A two-dimensional donor in a disc with a magnetic field and a flux line: hypervirial bounds

In effective atomic units, H = ½(−i∇ + A)² − 1/r acts in the 2D continuum region r < 0.5, with ψ = 0 at r = 0.5. The vector potential A_φ = 8r + (1/3)/r describes a uniform field B = 16 and a line of 1/3 flux quanta at the centre. States go as e^(imφ). The wave function is regular at r = 0. Use moments of the density to locate E, the second level with m = 0, and its force on the wall at r = R = 0.5, meaning −∂E/∂R at fixed potential. Levels are counted within that sector.

Bounds, including intermediate ones, are rounded outwards (lower ones down, upper ones up). Gaps come from the printed numbers.

Here ½(m/r + A_φ)² = (1/18)/r² + 8/3 + 32r², so the kinetic energy has angular momentum 1/3. With r = ½x and e = ½E, u = √r × (radial function) obeys −u″ + Qu = eu, where Q = −(5/36)/x² − 1/x + 4/3 + 4x². Let ∫u² dx = 1 and w = u′(1)². For g(0) = 0, the commutator with g∂ + ∂g gives ⟨Dg⟩ = g(1)w, where Dg = ½g‴ + 2(e − Q)g′ − Q′g. So
  g = x: w = 2e + ⟨1/x⟩ − 8/3 − 16⟨x²⟩
  g = x²: w = 4e⟨x⟩ + (5/18)⟨1/x⟩ + 3 − (16/3)⟨x⟩ − 24⟨x³⟩
  g = x³: w = 6e⟨x²⟩ + 32/9 + 5⟨x⟩ − 8⟨x²⟩ − 32⟨x⁴⟩
  g = x⁴: w = 8e⟨x³⟩ + (77/6)⟨x⟩ + 7⟨x²⟩ − (32/3)⟨x³⟩ − 40⟨x⁵⟩
  g = x⁵: w = 10e⟨x⁴⟩ + (280/9)⟨x²⟩ + 9⟨x³⟩ − (40/3)⟨x⁴⟩ − 48⟨x⁶⟩
  g = x⁶: w = 12e⟨x⁵⟩ + (1105/18)⟨x³⟩ + 11⟨x⁴⟩ − 16⟨x⁵⟩ − 56⟨x⁷⟩
  g = x⁷: w = 14e⟨x⁶⟩ + (320/3)⟨x⁴⟩ + 13⟨x⁵⟩ − (56/3)⟨x⁶⟩ − 64⟨x⁸⟩
  g = x⁸: w = 16e⟨x⁷⟩ + (3059/18)⟨x⁵⟩ + 15⟨x⁶⟩ − (64/3)⟨x⁷⟩ − 72⟨x⁹⟩
If Dg > 0 inside and g(1) ≤ 0, the two sides have opposite signs, so no level has that e. Dg is linear in e, so checking two energies excludes all between. The windows below are placed knowing the levels, from local-energy bounds.

g = −14x + 51x² + 88x³ − 296x⁴ − 290x⁵ + 1262x⁶ − 1128x⁷ + 327x⁸ has g(1) = 0 and
  x·Dg = e(−28x + 204x² + 528x³ − 2368x⁴ − 2900x⁵ + 15144x⁶ − 15792x⁷ + 5232x⁸) + 1/6 + (4529/9)x − (10892/3)x² − (104168/9)x³ + (691165/9)x⁴ − (316162/3)x⁵ + (195335/6)x⁶ + 39881x⁷ − 77648x⁸ + 72192x⁹ − 23544x¹⁰.
At e = 16 that is 1/6 + (497/9)x − (1100/3)x² − (28136/9)x³ + (350173/9)x⁴ − (455362/3)x⁵ + (1649159/6)x⁶ − 212791x⁷ + 6064x⁸ + 72192x⁹ − 23544x¹⁰, which stays above 0.12 on 0 < x < 1, coming closest near x = 0.20.
At e = 18 that is 1/6 − (7/9)x + (124/3)x² − (18632/9)x³ + (307549/9)x⁴ − (472762/3)x⁵ + (1830887/6)x⁶ − 244375x⁷ + 16528x⁸ + 72192x⁹ − 23544x¹⁰, which stays above 0.13 on 0 < x < 1, coming closest near x = 0.05.
This excludes 16 ≤ e ≤ 18.

g = 6x − 20x² − 49x³ + 44x⁴ + 973x⁵ − 2867x⁶ + 3336x⁷ − 1796x⁸ + 373x⁹ has g(1) = 0 and
  x·Dg = e(12x − 80x² − 294x³ + 352x⁴ + 9730x⁵ − 34404x⁶ + 46704x⁷ − 28736x⁸ + 6714x⁹) + 4/9 − (2252/9)x + (1279/3)x² + (277876/9)x³ − (3010217/18)x⁴ + (938693/3)x⁵ − (1959662/9)x⁶ − (369820/9)x⁷ + (615623/3)x⁸ − 222456x⁹ + 129312x¹⁰ − 29840x¹¹.
At e = 23 that is 4/9 + (232/9)x − (4241/3)x² + (217018/9)x³ − (2864489/18)x⁴ + (1610063/3)x⁵ − (9081290/9)x⁶ + (9297908/9)x⁷ − (1367161/3)x⁸ − 68034x⁹ + 129312x¹⁰ − 29840x¹¹, which stays above 0.15 on 0 < x < 1, coming closest near x = 0.63.
At e = 27 that is 4/9 + (664/9)x − (5201/3)x² + (206434/9)x³ − (2839145/18)x⁴ + (1726823/3)x⁵ − (10319834/9)x⁶ + (10979252/9)x⁷ − (1711993/3)x⁸ − 41178x⁹ + 129312x¹⁰ − 29840x¹¹, which stays above 0.23 on 0 < x < 1, coming closest near x = 0.29.
This excludes 23 ≤ e ≤ 27.

Local-energy bounds show that the second level is the only one between e = 27 and 59, with the next Δ ≈ 47.3 higher. For each degree of g, linear programs extend chains of excluded windows inwards from those two values until the steps become small, each aimed part of the way to the known level and checked exactly. On what is left, any g with g(1) = 1 puts w between the extremes of Dg.
degree | new windows | e ≥ | e ≤ | gap/Δ | w ≥ | w ≤ | seconds
4 | 0 | 27 | 59 | 0.68 | – | – | 0.05
6 | 0 | 27 | 59 | 0.68 | – | – | 0.07
8 | 0 | 27 | 59 | 0.68 | – | – | 0.09
10 | 6 | 33 | 59 | 0.55 | – | – | 0.3
12 | 4 | 35 | 59 | 0.51 | 66 | 120 | 0.3
14 | 5 | 35 | 59 | 0.51 | 66 | 119 | 0.4
16 | 26 | 35.5926 | 35.5940 | 3.0e-5 | 66.7976 | 66.7996 | 1
The best of these give 71.1852 ≤ E ≤ 71.1880, and the force w/(2R³) = w/0.25 lies between 267.1904 and 267.1984.

The eigenfunction has e ≈ 35.59, ⟨1/x⟩ ≈ 3.441, ⟨x⟩ ≈ 0.4992 and ⟨x²⟩ ≈ 0.3227 (uncertified), so the first relation reads w ≈ 71.18 + 3.44 − 2.67 − 5.16 ≈ 66.8.